Weighted clusters for the spin-1/2 XXZ model on the triangle-decorated triangular lattice, J = (−1, −1), Δ = −1.5

Spins 1/2 sit on the infinite triangular lattice with an extra site joined to both ends of every bond. Its 2D cell has four sites (A, B1 to B3), and A(1,0) is A shifted by (1,0) cells. Each cell's nine bonds form two symmetry classes:
class 1, J₁ = −1: A–A(1,0), A–A(0,1), A–A(1,−1) (original bonds, making a connected net)
class 2, J₂ = −1: A–B1, A–B1(1,−1), A–B2, A–B2(0,1), A–B3, A–B3(−1,0) (making a connected net)
H = Σ J (SˣᵢSˣⱼ + SʸᵢSʸⱼ + Δ SᶻᵢSᶻⱼ) counts each bond once, with Δ = −1.5 and ħ = 1. Bound the ground-state energy per site, e.

Bounds are rounded outwards (lower ones down, upper ones up). Gaps and percentages come from the printed numbers.

Let t₁, t₂ be the means of ⟨SˣSˣ + SʸSʸ⟩ over each class and z₁, z₂ those of ⟨SᶻSᶻ⟩ over each class. Then e = −0.75 t₁ − 1.5 t₂ + 1.125 z₁ + 2.25 z₂. One bond splits by its total Sᶻ, with levels −0.875, 0.125, 0.375. Term by term, e ≥ −(9/4) × 0.875 > −1.9688.

Any state bounds e from above. These repeat a unit along the given cell vectors, perhaps with commuting or disjoint gates on top, so that interval arithmetic can evaluate them on the infinite lattice.
optimized unit | repeated by | e ≤
four unentangled spins | (1,0) (0,1) | −0.5625 + 10⁻⁶
four spins with 9 commuting gates exp(−iθSᶻSᶻ), one a bond, in local axes | (1,0) (0,1) | −0.6745
one 16-site cluster | (2,0) (0,2) | −0.6391
one 16-site cluster joined by two 4-site gates | (2,0) (0,2) | −0.6637

For Anderson's cluster bound, spread one cell's total couplings, −3 for t₁, −6 for t₂, 4.5 for z₁ and 9 for z₂, over the matching terms in a cluster, to make an operator W. Averaged over its symmetry copies, ⟨W⟩ = 4e in the ground state, so e ≥ λ/4 for its lowest eigenvalue λ. The weights can be tuned, and other terms added with weights that cancel over equivalent places, since neither changes that average. These are six of 50 clusters tried with tuned weights, each the best trade-off of bound and simplicity in its size range, except V, picked as a weaker contrast:
I, a class-1 triangle with two of its 24 neighbours: A, A(1,0), A(0,1), B3, B1(1,0)
II, A with six of its twelve neighbours: A, B3(−1,0), A(−1,0), A(0,−1), A(−1,1), B1, B2
III, a class-2 bond with seven of its eleven neighbours: A, B1, A(−1,1), A(−1,0), A(0,1), B2(0,1), B3(−1,0), B2, B3
IV, a class-2 bond with ten of its eleven neighbours: A, B1, A(−1,1), B1(1,−1), A(−1,0), A(0,1), B2(0,1), B3(−1,0), A(1,0), A(0,−1), B2, B3
V, a class-1 triangle with nine of its 24 neighbours: A, A(1,0), A(0,1), A(1,1), A(1,−1), A(−1,1), B1, B2(1,0), B3(0,1), B1(1,−1), B2(1,1), B3(−1,1)
VI, A with its twelve neighbours: A, A(1,0), A(−1,0), A(0,1), A(0,−1), A(1,−1), A(−1,1), B1, B2, B3, B2(0,1), B3(−1,0), B1(1,−1)

The table has certified lower bounds on e, with the number of free weights in brackets. The gap is from a row's best bound to the best trial state's energy, relative to that energy's magnitude, 0.6745.
cluster | sites | bonds by class | equal weights | tuned weights | added pair terms | added four-site terms | gap | seconds
I | 5 | 3+4 | −0.9649 | −0.9247 (4) | none free | −0.9247 (7) | 37% | <0.1
II | 7 | 5+6 | −0.9307 | −0.8234 (10) | −0.8233 (12) | −0.8216 (45) | 22% | 0.3
III | 9 | 5+8 | −0.8718 | −0.7409 (12) | −0.7402 (24) | not run | 9.7% | 0.7
IV | 12 | 9+11 | −0.8785 | −0.6991 (20) | −0.6977 (56) | not run | 3.4% | 11
V | 12 | 9+12 | −0.8763 | −0.8462 (4) | none free | not run | 25% | 0.9
VI | 13 | 12+12 | −0.8786 | −0.6938 (4) | none free | not run | 2.9% | 2
On VI, tuned weights close 91% of the gap from −0.8786 and added pair terms none. The 9 sites of III beat the 12 of V by 0.106.

Number the sites of VI from 1 to 13. Each row's terms share its weight evenly.
for | terms | equal weight | mean in a ground state of that W | tuned weight
t₁ | 1–2, 1–3, 1–4, 1–5, 1–6, 1–7 | −1.5 | 0.184 | −3.37
t₁ | 2–4, 2–6, 3–5, 3–7, 4–7, 5–6 | −1.5 | 0.169 | 0.37
t₂ | 1–8, 1–9, 1–10, 1–11, 1–12, 1–13 | −3 | 0.218 | −7.31
t₂ | 2–10, 3–12, 4–11, 5–9, 6–13, 7–8 | −3 | 0.409 | 1.31
z₁ | 1–2, 1–3, 1–4, 1–5, 1–6, 1–7 | 2.25 | 0.002 | 4.21
z₁ | 2–4, 2–6, 3–5, 3–7, 4–7, 5–6 | 2.25 | −0.052 | 0.29
z₂ | 1–8, 1–9, 1–10, 1–11, 1–12, 1–13 | 4.5 | −0.044 | 7.04
z₂ | 2–10, 3–12, 4–11, 5–9, 6–13, 7–8 | 4.5 | −0.176 | 1.96
Equal weights let z₂ be −0.176 on 2–10 but −0.044 on the equivalent 1–8. Tuning gives these two terms the weights 0.33 and 1.2, and both means become −0.036 in a mixture of the tuned W's lowest states. For total Sᶻ = 1/2, 3/2, 5/2, 7/2, 9/2, W's lowest levels are −2.7752, −2.7746, −2.7731, −2.7688, −2.7591, and no other sector goes below the least of them. With these rounded weights, interval Cholesky factorization proves W ≥ −2.7753, so e ≥ −0.6939. The table's −0.6938 comes from a separate certificate, with the weights tuned to seven decimals.

The best lower bound is the table's entry for VI with tuned weights, whose certificate isn't printed. So −0.6938 ≤ e ≤ −0.6745, which is 0.1120 to 0.1313 below the unentangled state's −0.5625.
uncertified mean | optimum of cluster VI | best trial state | difference × coefficient in e
t₁ | 0.2451 | 0.2168 | 0.0212
t₂ | 0.2791 | 0.2634 | 0.0236
z₁ | −0.0081 | −0.0160 | −0.0089
z₂ | −0.0365 | −0.0439 | −0.0167
The last column adds up to 0.0192, which differs from cluster VI's gap of 0.0193 owing to rounding.

Retuning cluster IV, without added terms, at other values of Δ gives these bounds, beside its uncertified means:
Δ | e ≥ | t₁ | t₂ | z₁ | z₂
−3 | −0.8787 | 0.14 | 0.20 | −0.06 | −0.08
−2.5 | −0.8051 | 0.17 | 0.22 | −0.05 | −0.07
−2 | −0.7430 | 0.20 | 0.25 | −0.04 | −0.05
−1 | −0.6700 | 0.26 | 0.28 | −0.01 | −0.03
−0.5 | −0.6422 | 0.26 | 0.28 | −0.01 | −0.03
0.5 | −0.5885 | 0.27 | 0.28 | −0.02 | −0.03
Used as a trial state at another Δ, the original ground state has energy e + (−0.75 z₁ − 1.5 z₂)(Δ + 1.5), which can't be below that row's bound. Since e ≤ −0.6745, Δ = 0.5 gives 0.75 z₁ + 1.5 z₂ ≤ (−0.5885 + 0.6745)/(−2) ≤ −0.043 and Δ = −2.5 gives 0.75 z₁ + 1.5 z₂ ≥ (−0.8051 + 0.6745)/1 ≥ −0.131.